When does the tail 1/r³ − 1/r⁶ outside a hard core first bind in four dimensions, ℓ = 0? Pointwise and averaged bounds

Take H = −∇² − g v(r) (ħ = 1, mass ½) in the continuum in four dimensions, with v(r) = 1/r³ − 1/r⁶ outside a hard core at r = 1, where the wavefunction vanishes. Bound states with ℓ = 0 appear at g = g₁, g₂, …. Write the radial function at zero energy as f/r², and bound g₁ by iterating from f₀ = 1 − 1/r. Compare the start 1 − 1/r², and the case of ℓ = 1.

Bounds are rounded outwards (lower ones down, upper ones up), and Temple's parameter ρ is rounded down. Errors and gaps come from the printed numbers.

Let h = Gf be the bounded solution of −h″ + h′/r = v f with h(1) = 0. G has a positive kernel and eigenvalues 1/gⱼ, so g₁ lies between the extremes of f/Gf for any positive f (Collatz–Wielandt). Put fₙ₊₁ = Gfₙ.

v f₀ = 1/r³ − 1/r⁴ − 1/r⁶ + 1/r⁷
f₁ = 41/210 − 1/(3r) + 1/(8r²) + 1/(24r⁴) − 1/(35r⁵)
f₀/f₁ has its minimum 1/(41/210) = 210/41 ≈ 5.1220 at r = ∞, and has its maximum, from the slopes, 1/(5/84) = 84/5 = 16.8 at r = 1. Indeed f₀ − (210/41)f₁ = z(1 − z)(116 + 11z + 11z² − 24z³)/164 ≥ 0, with z = 1/r.
v f₁ = 41/(210r³) − 1/(3r⁴) + 1/(8r⁵) − 41/(210r⁶) + 3/(8r⁷) − 43/(280r⁸) − 1/(24r¹⁰) + 1/(35r¹¹)
f₂ = 6851/221760 − 41/(630r) + 1/(24r²) − 1/(120r³) + 41/(5040r⁴) − 3/(280r⁵) + 43/(13440r⁶) + 1/(1920r⁸) − 1/(3465r⁹)
f₁/f₂ has its minimum (41/210)/(6851/221760) = 43296/6851 ≈ 6.3197 at r = ∞, and has its maximum, from the slopes, (5/84)/(311/44352) = 2640/311 ≈ 8.4887 at r = 1.
v f₂ = 6851/(221760r³) − 41/(630r⁴) + 1/(24r⁵) − 8699/(221760r⁶) + 41/(560r⁷) − 11/(210r⁸) + 31/(2688r⁹) − 41/(5040r¹⁰) + 151/(13440r¹¹) − 221/(63360r¹²) − 1/(1920r¹⁴) + 1/(3465r¹⁵)
f₃ = 401007/89689600 − 6851/(665280r) + 41/(5040r²) − 1/(360r³) + 8699/(5322240r⁴) − 41/(19600r⁵) + 11/(10080r⁶) − 31/(169344r⁷) + 41/(403200r⁸) − 151/(1330560r⁹) + 221/(7603200r¹⁰) + 1/(322560r¹²) − 1/(675675r¹³)
f₂/f₃ has its minimum (6851/221760)/(401007/89689600) = 24937640/3609063 ≈ 6.9097 at r = ∞, and has its maximum, from the slopes, (311/44352)/(170593/186278400) = 1306200/170593 ≈ 7.6568 at r = 1. Then f₄ is found in the same way, but not written out.

G is symmetric, so aᵢ₊ⱼ = ∫₁^∞ v fᵢ fⱼ dr/r depends only on i + j, and each aₖ/aₖ₊₁ is a Rayleigh quotient above g₁.
a₀ = 1/3 − 1/2 + 1/5 − 1/6 + 2/7 − 1/8 = 23/840 ≈ 0.02738095
a₁ = 1367/388080 ≈ 0.003522470, a₀/a₁ = 10626/1367 ≈ 7.773226
a₂ = 2437/5174400 ≈ 0.0004709725, a₁/a₂ = 54680/7311 ≈ 7.479141
a₃ ≈ 0.000063715468, a₂/a₃ ≈ 7.391808
a₄ ≈ 8.6535870×10⁻⁶, a₃/a₄ ≈ 7.362897

Temple's inequality needs a number ρ ≤ g₂. Here Tr G = ∫₁^∞ r v (1 − 1/r²) dr/2 = 7/24 ≈ 0.29167, so g₁ ≤ a₁/a₂ ≤ 7.48 gives g₂ ≥ 1/(7/24 − 1/7.48) ≥ 6.33, which is no use, being below g₁. Likewise Tr G² = 223/10080 ≈ 0.022123 gives g₂ ≥ 15.3. With ρ = 15.3, g₁ ≥ (ρaₖ₊₁ − aₖ)/(ρaₖ₊₂ − aₖ₊₁) if the numerator is positive, and k = 0 gives about 0.0265128/0.00368341. The row for fₙ gives the extremes of fₙ₋₁/fₙ, and then Temple's lower and Rayleigh's upper bound from the unrounded moments up to a₂ₙ, each pair with its relative gap.

iterate | least ratio | greatest | gap/g₁ | Temple | Rayleigh | gap/g₁
f₁ | 5.12 | 16.80 | 159% | 7.19 | 7.48 | 3.9%
f₂ | 6.31 | 8.49 | 30% | 7.336 | 7.363 | 0.37%
f₃ | 6.90 | 7.66 | 10% | 7.3460 | 7.3494 | 0.046%
f₄ | 7.17 | 7.447 | 3.8% | 7.34716 | 7.34759 | 0.0059%

A validated node count gives 7.347326 < g₁ < 7.347327, and g₂ ≈ 20.29. Measured from the middle of that interval, the last step divided the least ratio's error by 2.5 and Rayleigh's by 7.9. Knowing g₂ ≥ 20.2 would raise Temple's bound at f₂ to 7.3463, and cut its error from 0.15% to 0.014%.

Starting instead from f₀ = 1 − 1/r²:
v f₀ = 1/r³ − 1/r⁵ − 1/r⁶ + 1/r⁸
f₁ = 59/240 − 1/(3r) + 1/(15r³) + 1/(24r⁴) − 1/(48r⁶)
f₀/f₁ has its minimum 1/(59/240) = 240/59 ≈ 4.0678 at r = ∞, and has its maximum, from the slopes, 2/(11/120) = 240/11 ≈ 21.818 at r = 1. Indeed f₀ − (240/59)f₁ = z(1 − z)(80 + 21z + 5z² − 5z³ − 5z⁴)/59 ≥ 0, with z = 1/r.
v f₁ = 59/(240r³) − 1/(3r⁴) − 43/(240r⁶) + 3/(8r⁷) − 7/(80r⁹) − 1/(24r¹⁰) + 1/(48r¹²)
f₂ = 337/8064 − 59/(720r) + 1/(24r²) + 43/(5760r⁴) − 3/(280r⁵) + 1/(720r⁷) + 1/(1920r⁸) − 1/(5760r¹⁰)
f₁/f₂ has its minimum (59/240)/(337/8064) = 9912/1685 ≈ 5.8825 at r = ∞, and has its maximum, from the slopes, (11/120)/(41/4032) = 1848/205 ≈ 9.0146 at r = 1.
a₀ = 1/3 − 2/5 − 1/6 + 1/7 + 1/4 − 1/10 = 5/84 ≈ 0.05952381
a₁ = 763/105600 ≈ 0.007225379, a₀/a₁ = 44000/5341 ≈ 8.238158
a₂ ≈ 0.0009483317, a₁/a₂ = 14997528/1968427 ≈ 7.619042
So a₁/a₂ gives g₁ ≤ 7.62, an error of 3.7% instead of 1.8%, and f₁/f₂ lies between 5.88 and 9.02, a gap of 43% instead of 30%.

For ℓ = 1, the radial function is f/r³, −h″ + 3h′/r = v f with h(1) = 0, and aᵢ₊ⱼ = ∫₁^∞ v fᵢ fⱼ dr/r³. From f₀ = 1 − 1/r:
v f₀ = 1/r³ − 1/r⁴ − 1/r⁶ + 1/r⁷
f₁ = 31/288 − 1/(5r) + 1/(12r²) + 1/(32r⁴) − 1/(45r⁵)
f₀/f₁ has its minimum 1/(31/288) = 288/31 ≈ 9.2903 at r = ∞, and has its maximum, from the slopes, 1/(7/360) = 360/7 ≈ 51.429 at r = 1. Indeed f₀ − (288/31)f₁ = z(1 − z)(133 + 13z + 13z² − 32z³)/155 ≥ 0, with z = 1/r.
v f₁ = 31/(288r³) − 1/(5r⁴) + 1/(12r⁵) − 31/(288r⁶) + 37/(160r⁷) − 19/(180r⁸) − 1/(32r¹⁰) + 1/(45r¹¹)
f₂ = 821749/94348800 − 31/(1440r) + 1/(60r²) − 1/(252r³) + 31/(9216r⁴) − 37/(7200r⁵) + 19/(10800r⁶) + 1/(3072r⁸) − 1/(5265r⁹)
f₁/f₂ has its minimum (31/288)/(821749/94348800) = 10155600/821749 ≈ 12.359 at r = ∞, and has its maximum, from the slopes, (7/360)/(4657/5241600) = 101920/4657 ≈ 21.885 at r = 1.
a₀ = 1/5 − 1/3 + 1/7 − 1/8 + 2/9 − 1/10 = 17/2520 ≈ 0.006746032
a₁ = 5201/14826240 ≈ 0.0003507970, a₀/a₁ = 700128/36407 ≈ 19.23059
a₂ ≈ 0.0000196274812, a₁/a₂ ≈ 17.87274
a₃ ≈ 1.12879389×10⁻⁶, a₂/a₃ ≈ 17.38801
a₄ ≈ 6.56672332×10⁻⁸, a₃/a₄ ≈ 17.18961
Tr G² = 1099/230400 ≈ 0.0047700 and g₁ ≤ a₁/a₂ ≤ 17.88 allow ρ = 24.6. Temple's quotient at f₂ is about (8.14085×10⁻⁶)/(4.86620×10⁻⁷), so the moments give 16.72 ≤ g₁ ≤ 17.19, while f₁/f₂ lies between 12.3 and 21.9. These gaps are 2.8% and 56% of the node count's g₁ ≈ 17.03.